21 + 4 + 4 unequal charges on the sphere S² with the logarithmic repulsion −ln r

29 classical particles lie on the unit sphere in ℝ³: 21 of kind A with charge q = 1, 4 of kind B with charge q = 2 and 4 of kind C with charge q = 6. A pair at chord distance r has the energy qq′ times −ln r. Enclose the lowest total energy E₀.

Bounds are rounded outwards (lower ones down, upper ones up). Unless stated otherwise, gaps come from the printed bounds.

With t = x·y = 1 − r²/2, two unit charges have f(t) = −½ ln(2 − 2t). The zonal polynomials of S² are P₁ = t, P₂ = (3t² − 1)/2, P₃ = (5t³ − 3t)/2, P₄ = (35t⁴ − 30t² + 3)/8, … By the addition theorem, Σ_ij z_i z_j P_k(t_ij) ≥ 0 for any weights z.

First take z = q. Then any h = Σ c_k P_k ≤ f with c₁, c₂, … ≥ 0 gives E₀ ≥ [2809c₀ − 181h(1)]/2, as Σq = 53 and Σq² = 181. That is the Delsarte–Yudin problem for M = 2809/181 ≈ 15.519 equal particles. If their low multipoles vanished, a particle's partners would have Σ t^j = M⟨t^j⟩ − 1, with the uniform average ⟨t^j⟩, that is −1, 4.1731, −1, 2.1039, −1, 1.217, … The best h of degree m touches f at the nodes t of their Gauss or Radau rule, with weights w, and proves 90.5 Σ w f. The table uses the unrounded t and w.
m | t (w) | f(t) | lower bound
1 | −0.069 (14.52) | −0.3799 | −500
2 | −1 (3.57), 0.235 (10.95) | −0.6931, −0.2128 | −434.9
3 | −0.619 (7.01), 0.445 (7.5) | −0.5874, −0.05203 | −408.3
4 | −1 (1.5), −0.379 (7.03), 0.527 (6) | −0.6931, −0.5074, 0.02800 | −401.4
5 | −0.828 (3.33), −0.197 (5.99), 0.565 (5.2) | −0.6482, −0.4364, 0.06939 | −399.3

A single h touches f at the same t for all pairs, whatever their charges. Instead give pairs of the kinds a and b their own h_ab = c_ab + Σ G_k[a, b] P_k ≤ f. If the matrices G_k are positive semidefinite, each multipole term T_k = ½ Σ_ij q_i q_j G_k[a_i, a_j] P_k(t_ij) is nonnegative, and E is a constant plus Σ_pairs qq′(f − h_ab) + Σ T_k. A certificate of degree 3, checked in interval arithmetic, is
h_AA = −0.2456 + 0.651 P₁ + 0.26 P₂ + 0.122 P₃
h_AB = −0.2455 + 0.642 P₁ + 0.25 P₂ + 0.107 P₃
h_AC = −0.2502 + 0.606 P₁ + 0.209 P₂ + 0.066 P₃
h_BB = −0.2456 + 0.634 P₁ + 0.242 P₂ + 0.096 P₃
h_BC = −0.2523 + 0.598 P₁ + 0.202 P₂ + 0.059 P₃
h_CC = −0.2634 + 0.565 P₁ + 0.169 P₂ + 0.037 P₃
The G_k pass an exact positivity test, with determinants 4.1×10⁻⁷, 1.4×10⁻⁷, 1.9×10⁻⁷. The constant is qq′c_ab for each pair, less ½q² Σ_k G_k[a, a] for each particle:
E₀ ≥ 210 × (−0.2456) + 168 × (−0.2455) + 504 × (−0.2502) + 24 × (−0.2456) + 192 × (−0.2523) + 216 × (−0.2634) − 10.5 × 1.033 − 8 × 0.972 − 72 × 0.771 = −404.2857.

Semidefinite programs give the best certificates. The middle columns are the dual optimum's nearest shell with at least 0.05 partners, as t (partners), and are uncertified.
degree | A around A | A around B | A around C | B around B | B around C | C around C | lower bound | seconds
1 | 0.028 (20) | 0.009 (21) | −0.075 (21) | −0.01 (3) | −0.096 (4) | −0.19 (3) | −498 | 0.1
2 | 0.368 (16.19) | 0.341 (15.84) | 0.22 (14.71) | 0.314 (2.96) | 0.189 (2.77) | 0.047 (2.67) | −432.4 | 0.1
3 | 0.608 (11.74) | 0.576 (9.64) | 0.41 (9.82) | 0.543 (2.13) | 0.373 (2.17) | 0.186 (2.07) | −404.1 | 0.1
6 | 0.811 (5.86) | 0.765 (5.11) | 0.525 (7.07) | 0.72 (0.5) | 0.469 (2.14) | 0.191 (1.68) | −389.68 | 0.3
9 | 0.864 (3.67) | 0.794 (4.12) | 0.593 (5.43) | 0.72 (0.41) | 0.497 (1.88) | 0.233 (1.34) | −387.431 | 0.6
15 | 0.867 (2.9) | 0.806 (4.12) | 0.602 (6.72) | 0.734 (0.76) | 0.508 (1.21) | 0.24 (0.78) | −387.2694 | 1.0
24 | 0.867 (2.8) | 0.806 (4.04) | 0.601 (7.1) | 0.735 (0.56) | 0.508 (1.41) | 0.238 (0.43) | −387.2676 | 2.1

The best of 800 numerical descents (point group C1) has its nearest pairs in these ranges (up to four in a row).
pairs | t (partners) | energy of all such pairs
A around A | 0.9 to 0.81 (2.95), 0.7 to 0.02 (7.71), −0.05 to −1 (9.33) | −39.96253
A around B | 0.83 to 0.76 (4.5), 0.6 to 0.4 (3.75), 0.17 to 0.11 (0.5), 0.03 to −0.12 (3) | −34.81651
A around C | 0.63 to 0.53 (6), 0.26 to 0.12 (3.5), −0.02 to −0.12 (1.25), −0.19 to −0.44 (3.75) | −156.05210
B around B | 0.37 to 0.33 (1), −0.05 (1), −0.45 (0.5), −0.73 (0.5) | −8.63434
B around C | 0.53 to 0.48 (1.5), 0.07 to 0.03 (0.75), −0.1 (0.25), −0.36 (0.25) | −59.77644
C around C | 0.25 to 0.24 (1), −0.2 to −0.27 (1.5), −0.9 (0.5) | −87.93080
So −387.2676 ≤ E₀ ≤ −387.1727. Relative to the correlation energy (the 133.4 saved over random positions), the gap is 9.1% with a single h of degree 5, and with matrices 83% at degree 1, 34% at 2, 13% at 3, 1.9% at 6, 0.19% at 9, 0.072% at 15 and 0.071% at 24.

From unrounded values, the last gap comes from f − h on AA pairs (18%), f − h on AC pairs (11%), T₆ (10%), f − h on AB pairs (8%) and other terms, each no larger (53% in all). In the degree-24 certificate, the top eigenvectors of G₁, G₂, …, times the charges, weight a C 5.42, 4.36, 2.98, 1.48, 0.12, −0.91, −1.44, −1.38 times as much as an A, against the charge ratio 6.